Covering a molecule with small reduced density matrices: 9 electrons in 7 orbitals of the radical [O][SiH]=O

The radical HO₂Si (SMILES [O][SiH]=O, with its heavy atoms numbered from the left). It lies in the yz plane. Bond lengths in Å: O1–Si 1.52; Si–H 1.50. We keep 9 electrons in 7 localized ROHF/def2-SVP orbitals of the doublet, and freeze the other 22. Filled in the mean field: 1 = sp(O3), 2 = px(O3), 3 = σ(Si–H), 4 = πx(O1–Si). Half filled: 5 = p(O3). Empty: 6 = πx*(O1–Si), 7 = σ*(Si–H).

H = Σ h_pq E_pq + ½ Σ (pq|rs)(E_pq E_rs − δ_qr E_ps), where E_pq = a_p†a_q + b_p†b_q, and a and b annihilate up and down electrons. Our bounds are for this finite model, defined by these rounded integrals, with h_pq = h_qp, (pq|rs) = (qp|rs) = (rs|pq) and all others zero. Repulsion integrals under 8 were replaced by their mean field. All energies are in millihartree.
h11 = −4518, h22 = −4218, h33 = −2952, h44 = −2527, h55 = −4253, h66 = −2558, h77 = −2394, h13 = −39, h15 = −23, h17 = −20, h24 = −9, h26 = −369, h35 = −295, h37 = −145, h46 = 67, h57 = 202
(11|11) = 885, (11|22) = 681, (11|33) = 239, (11|44) = 174, (11|55) = 699, (11|66) = 282, (11|77) = 258, (22|22) = 720, (22|33) = 265, (22|44) = 197, (22|55) = 662, (22|66) = 317, (22|77) = 286, (33|33) = 570, (33|44) = 250, (33|55) = 281, (33|66) = 311, (33|77) = 498, (44|44) = 622, (44|55) = 197, (44|66) = 372, (44|77) = 286, (55|55) = 748, (55|66) = 303, (55|77) = 298, (66|66) = 369, (66|77) = 328, (77|77) = 479
(12|12) = 77, (15|15) = 82, (16|16) = 12, (25|25) = 35, (26|26) = 44, (35|35) = 27, (36|36) = 23, (37|37) = 109, (46|46) = 86, (57|57) = 20, (67|67) = 31
(11|13) = 17, (11|17) = 23, (11|26) = 126, (11|35) = 77, (11|37) = 21, (11|46) = −28, (11|57) = −72, (22|13) = 8, (22|17) = 8, (22|26) = 115, (22|35) = 71, (22|37) = 31, (22|46) = −34, (22|57) = −57, (33|13) = −8, (33|15) = 13, (33|17) = −15, (33|26) = −15, (33|35) = −51, (33|37) = −57, (33|46) = −30, (33|57) = 31, (44|24) = −15, (44|26) = −27, (44|35) = −11, (44|37) = 34, (44|46) = 138, (55|13) = 9, (55|17) = 10, (55|26) = 106, (55|35) = 81, (55|37) = 22, (55|46) = −29, (55|57) = −67, (66|17) = −8, (66|26) = −12, (66|37) = 46, (66|57) = −8, (77|15) = 10, (77|17) = −13, (77|26) = −12, (77|35) = −36, (77|37) = −47, (77|46) = −20, (77|57) = 24
(12|16) = 27, (13|15) = 10, (15|17) = −16, (24|46) = −10, (25|56) = 9, (26|35) = 18, (26|57) = −18, (34|36) = −8, (34|67) = −9, (35|37) = 25, (35|57) = −17, (36|47) = −8, (36|67) = 24, (37|57) = −21, (47|67) = −10

We want to raise a lower bound on the energy E of the lowest doublet by treating small clusters of orbitals exactly. Which clusters should they be, and how much does it matter that they agree where they overlap? The variational 2-RDM (two-electron reduced density matrix) lower bound, or bootstrap, is a semidefinite program. Its unknowns are the one- and two-body moments (expectation values), and it minimizes ⟨H⟩ under conditions that the true state meets. The moments that it finds, the minimizer, need not be those of any state. They can be taken real, and averaged over spin rotations and the changes of orbitals' signs that leave H unchanged. For an open shell, averaging over rotations makes the program smaller but the bound weaker. We start with the sum rules ⟨N⟩ = 9, ⟨E_pq N⟩ = 9⟨E_pq⟩ and ⟨S²⟩ = ¾, and with ⟨O†O⟩ ≥ 0 for every O that removes two electrons (the P condition), adds two (Q) or moves one (G). At each step we try several further conditions, and keep the cheapest that gains at least half as much as the best.

For orbital 1, say, n1 = E11, m1 = 2 − n1, q1 = n1 − 1, S1 is its spin, and z1, s1 and d1 project on zero, single and double occupation. A configuration lists the number of electrons in each orbital. The upper bound comes from a truncated configuration-interaction (CI) trial state, here CI in the configurations 2222100, 2220120, 2202102, 2112210, 2221110, 2212200, 2212101, 2202201, 2022120, 2122110, 2211111 and 2212002, at −19304.996. Its main configurations, with their weights rounded down, are 2222100 97.1%, 2220120 1.0%, 2202102 0.64%, 2112210 0.27%, 2221110 0.22%, 2212200 0.15%. We build several such states with the help of full CI, which is affordable here, and pick one with a small error. Full CI also guides the search, by showing how much is left to gain. Numbers are computed in floating point unless they are called proved. Proved bounds are rounded outwards. Unproved energies and gains can be off by 1 in their last digit, as we round them so that they add up. Working uses the printed numbers, an expectation value given without working uses the unrounded moments, and a 0 may be a small number rounded.

Step 1. P, Q and G give −19314.394, which leaves a gap of 9.398. We show a few of the moments, rounded, in units of 10⁻⁴. We mostly pick ones that differ a lot from the trial state's, or that a test below depends on.
moment | meaning | trial state | minimizer
d7 | σ*(Si–H) doubly occupied | 67 | 109
q5 | excess electrons in p(O3) | 48 | 555
s5 | p(O3) singly occupied | 9946 | 9439
m3n7 | holes in σ(Si–H) times electrons in σ*(Si–H) | 300 | 432
m3q5 | holes in σ(Si–H) times excess electrons in p(O3) | 57 | 210
S5·S7 | spin correlation of p(O3) and σ*(Si–H) | −8 | −87
E62 | an electron from px(O3) to πx*(O1–Si) | −170 | −461
Against the trial state, the minimizer changes the terms of H that move no electrons by +16.36. Among the others, it saves most on moving an electron from px(O3) to πx*(O1–Si) (−4.50), then a pair from πx(O1–Si) to πx*(O1–Si) (−3.50), then a pair from σ(Si–H) to σ*(Si–H) (−2.84).

Erdahl's T1 condition is ⟨O†O + OO†⟩ ≥ 0 for any sum O of products of three annihilators. The three-body terms cancel. T2 is like T1, but for products of a creator followed by two annihilators. The negative eigenvalues of the whole T1 matrix, over spin orbitals, add up to −1601 in those units, with most weight on products of the orbitals 357 (15%), 237 (13%), 347 (13%) and 246 (11%). Those of T2 add up to −7216, led by 6†37 (8%), 6†47 (4%), 6†26 (4%) and 7†57 (4%).

To find the numbered tests, we scan thousands of simple inequalities at the minimizer, and pick a few that it breaks, favouring short ones with a large estimated gain.

(1) An odd number of electrons in σ(Si–H), p(O3) and σ*(Si–H) leaves a net spin. With Y = m3 − q5 − n7 and T = S3 + S5 + S7, Y + 2Tz is odd, so its square is at least 1, and averaging over rotations gives 3Y² + 4T² ≥ 3.
⟨Y²⟩ = ⟨1 + m3 + n7 + 2 z3 − s5 + 2 d7 − 2 m3q5 − 2 m3n7 + 2 q5n7⟩ = 10000 + 289 + 236 + 2(112) − 9439 + 2(109) − 2(210) − 2(432) + 2(81) = 406
⟨T²⟩ = ⟨¾ s3 + ¾ s5 + ¾ s7 + 2 S3·S5 + 2 S3·S7 + 2 S5·S7⟩ = ¾(64) + ¾(9439) + ¾(18) + 2(−23) + 2(4) + 2(−87) ≈ 6929
⟨3Y² + 4T² − 3⟩ = 3(406) + 4(6929) − 30000 = −1066, which is impossible. The trial state gives 41.

(2) W = S5·S7 − S2·S7 vanishes unless σ*(Si–H) has an unpaired electron. If only orbital 5 has one too, W ≥ −¾, and if only 2 has, W ≥ −¼. If both have, W is 0 in the quartet and ±½√3 in the doublets. So, rounding down, W ≥ −⅞ s7.
⟨⅞ s7 + S5·S7 − S2·S7⟩ = ⅞(18) + (−87) − 25 ≈ −96, which is impossible. The trial state gives 16.7.

We can ask that a few orbitals have a positive reduced density matrix, with only the electron numbers and spins that the other orbitals can complete. Its higher moments are new unknowns, shared with any other condition on those orbitals.
A condition's cost is its number of Lagrange multipliers: one for an equation or inequality, and r(r + 1)/2 for each spin block with r rows, which makes 3724 for P, Q and G. Its least eigenvalue is that of its matrix at the current minimizer, in the moments' units, with a row for each distinct product of operators. Its gain is the rise in the bound when we add it and solve again. A density matrix has a row for each allowed state. Higher moments are chosen to make the least eigenvalue as large as possible, even where kept conditions share them.
We rank the small sets of orbitals by an estimate of their gain, and try the leading ones and a few others. Once we have kept two sets of four orbitals, we rank only sets of three, and try a set of four only if a test points to it or it was a runner-up in the last step.
condition | cost | least eigenvalue | gain
density matrix of {1,4,6} | 104 | −0.05 | 0.001
density matrix of {2,4,6} | 104 | −9.3 | 2.223
density matrix of {2,5,7} | 104 | −4.2 | 0.581
density matrix of {3,5,7} | 104 | −3.7 | 1.243
density matrix of {3,6,7} | 104 | −2.9 | 1.092
density matrix of {2,4,5,6} | 847 | −2.8 | 3.355
density matrix of {3,4,6,7} | 847 | −1.9 | 1.634
We keep the density matrix of {2,4,6}, and the gap falls to 7.175.

T2′ extends T2 by letting each of its two squares add its own single annihilators, on any of the same orbitals, to O. Braces limit O to some orbitals. Doublet or quartet limits O to that spin. Three-positivity is ⟨O†O⟩ ≥ 0 for every O with terms of degree one and three, with the three-body moments as new unknowns.
How much of that density matrix was needed? Each of these follows from it, and is tried in its place.
condition | cost | least eigenvalue | gain | part of its gain
T1 on {2,4,6} | 37 | −71 | 1.077 | 48%
quartet T2 on {2,4,6} | 45 | −37 | 0.499 | 22%
density matrices of {2,4}, {2,6} and {4,6} | 45 | −18 | 0.461 | 21%
T2′ on {2,4,6} | 606 | −117 | 1.496 | 67%
T1 on {2,4,6} plus T2′ on {2,4,6} | 643 | – | 1.823 | 82%
three-positivity on {2,4,6} | 1094 | −117 | 2.140 | 96%

Step 2.
moment | meaning | trial state | minimizer
d7 | σ*(Si–H) doubly occupied | 67 | 103
m2 | holes in px(O3) | 51 | 216
S4·S5 | spin correlation of πx(O1–Si) and p(O3) | 0 | 81
S5·S7 | spin correlation of p(O3) and σ*(Si–H) | −8 | −74
E62 | an electron from px(O3) to πx*(O1–Si) | −170 | −382

(3) The spin of σ*(Si–H) can't pair fully with sp(O3) and p(O3) at once. They have spin j ≤ 1, and its product with a spin ½ is at least −(j + 1)/2. So S7·(S1 + S5) ≥ −s7.
⟨s7 + S1·S7 + S5·S7⟩ = 16 + 0 + (−74) = −58, which is impossible. The trial state gives 20.2.

(4) The spin of p(O3) can couple to πx(O1–Si) only while that holds one electron, and S4·S5 is −¾ in a singlet and ¼ in a triplet. So S4·S5 ≤ ¼ s4.
⟨¼ s4 − S4·S5⟩ = ¼(111) − 81 ≈ −53, which is impossible. The trial state gives 6.8.

An independent density matrix keeps its higher moments to itself, which matters only if it has two or more orbitals in common with another.
condition | cost | least eigenvalue | gain if independent | gain
density matrix of {4,5} | 15 | −27 | – | 0.109
density matrix of {1,5,7} | 104 | −2.7 | – | 0.258
density matrix of {2,3,5} | 104 | −2.4 | – | 0.140
density matrix of {3,5,7} | 104 | −3.3 | – | 1.014
density matrix of {3,6,7} | 104 | −3.0 | – | 0.676
density matrix of {4,5,6} | 104 | −7.3 | 0.192 | 0.199
density matrix of {2,3,5,7} | 847 | −1.2 | – | 1.375
density matrix of {2,4,5,6} | 847 | −2.3 | 1.132 | 1.132
density matrix of {3,5,6,7} | 847 | −1.6 | – | 2.554
We keep the density matrix of {3,5,6,7}, and the gap falls to 4.621.

Step 3.
moment | meaning | trial state | minimizer
m2 | holes in px(O3) | 51 | 146
m2n6 | holes in px(O3) times electrons in πx*(O1–Si) | 68 | 170
m4n6 | holes in πx(O1–Si) times electrons in πx*(O1–Si) | 448 | 536
S4·S5 | spin correlation of πx(O1–Si) and p(O3) | 0 | 55
E62E75 | electrons from px(O3) to πx*(O1–Si) and from p(O3) to σ*(Si–H) | 0 | 535

The negative eigenvalues of T1 add up to −221, led by 456 (29%), 367 (14%), 347 (14%) and 237 (10%). Those of T2 add up to −1382, led by 4†45 (8%), 6†37 (6%), 5†46 (6%) and 3†36 (4%).

(5) An odd number of electrons in px(O3), πx(O1–Si), p(O3) and πx*(O1–Si) leaves a net spin. With Y = m2 + m4 − q5 − n6 and T = S2 + S4 − S5 + S6, Y + 2Tz is odd, so 3Y² + 4T² ≥ 3.
⟨Y²⟩ = ⟨1 + m2 + m4 + n6 + 2 z2 + 2 z4 − s5 + 2 d6 + 2 m2m4 − 2 m2q5 − 2 m2n6 − 2 m4q5 − 2 m4n6 + 2 q5n6⟩ = 10000 + 146 + 303 + 382 + 2(24) + 2(120) − 9858 + 2(143) + 2(46) − 2(110) − 2(170) − 2(51) − 2(536) + 2(86) = 77
⟨T²⟩ = ⟨¾ s2 + ¾ s4 + ¾ s5 + ¾ s6 + 2 S2·S4 − 2 S2·S5 + 2 S2·S6 − 2 S4·S5 + 2 S4·S6 − 2 S5·S6⟩ = ¾(98) + ¾(63) + ¾(9858) + ¾(97) + 2(−9) − 2(2) + 2(−53) − 2(55) + 2(−16) − 2(−3) = 7323
⟨3Y² + 4T² − 3⟩ = 3(77) + 4(7323) − 30000 = −477, which is impossible. The trial state gives 118.

condition | cost | least eigenvalue | gain if independent | gain
density matrix of {1,2,6} | 104 | 0 | 0.000 | 0.000
density matrix of {2,4,5} | 104 | −5.0 | 0.106 | 0.121
density matrix of {4,5,6} | 104 | −5.4 | 0.210 | 0.213
density matrix of {4,5,7} | 104 | −5.1 | 0.101 | 0.106
density matrix of {2,4,5,6} | 847 | −1.6 | 0.753 | 0.861
density matrix of {4,5,6,7} | 847 | −1.7 | 0.250 | 0.328
We keep the density matrix of {2,4,5,6}, and the gap falls to 3.760.

In one more step we solve with 5 conditions, but the one that we would keep narrows the gap by only 4%. We stop without it.

These three additions cost 1798. Leaving out each addition in turn would lose 0.000, 2.283 and 0.861. So the density matrix of {2,4,6} could now be dropped. For comparison, P, Q and G would leave 4.570 with the density matrices of all triples at a cost of 3640, or 5.373 with all of T1 at a cost of 6958, or 1.739 with all of T2′ at a cost of 74781.

For the member of the multiplet with Sz = S, which S₊ annihilates, instead of the average over rotations, P, Q and G alone would cost 10675 and leave an energy gap of 5.274.

For the conditions that we kept, the Lagrange multipliers write H as a constant plus terms with nonnegative expectation values (a sum-of-squares certificate, too long to print). Rounding them and the trial state, checking in exact arithmetic and rounding the result outwards proves −19308.757 ≤ E ≤ −19304.995.
Evaluating the certificate in the trial state shows where the remaining gap is, rounded so as to add up: 0.185 in P, 0.660 in Q, 1.785 in G, 0.009 in the density matrix of {2,4,6}, 0.873 in the density matrix of {3,5,6,7} and 0.248 in the density matrix of {2,4,5,6}. Full CI gives −19306.461, so 1.465 of the gap is the trial state's own error.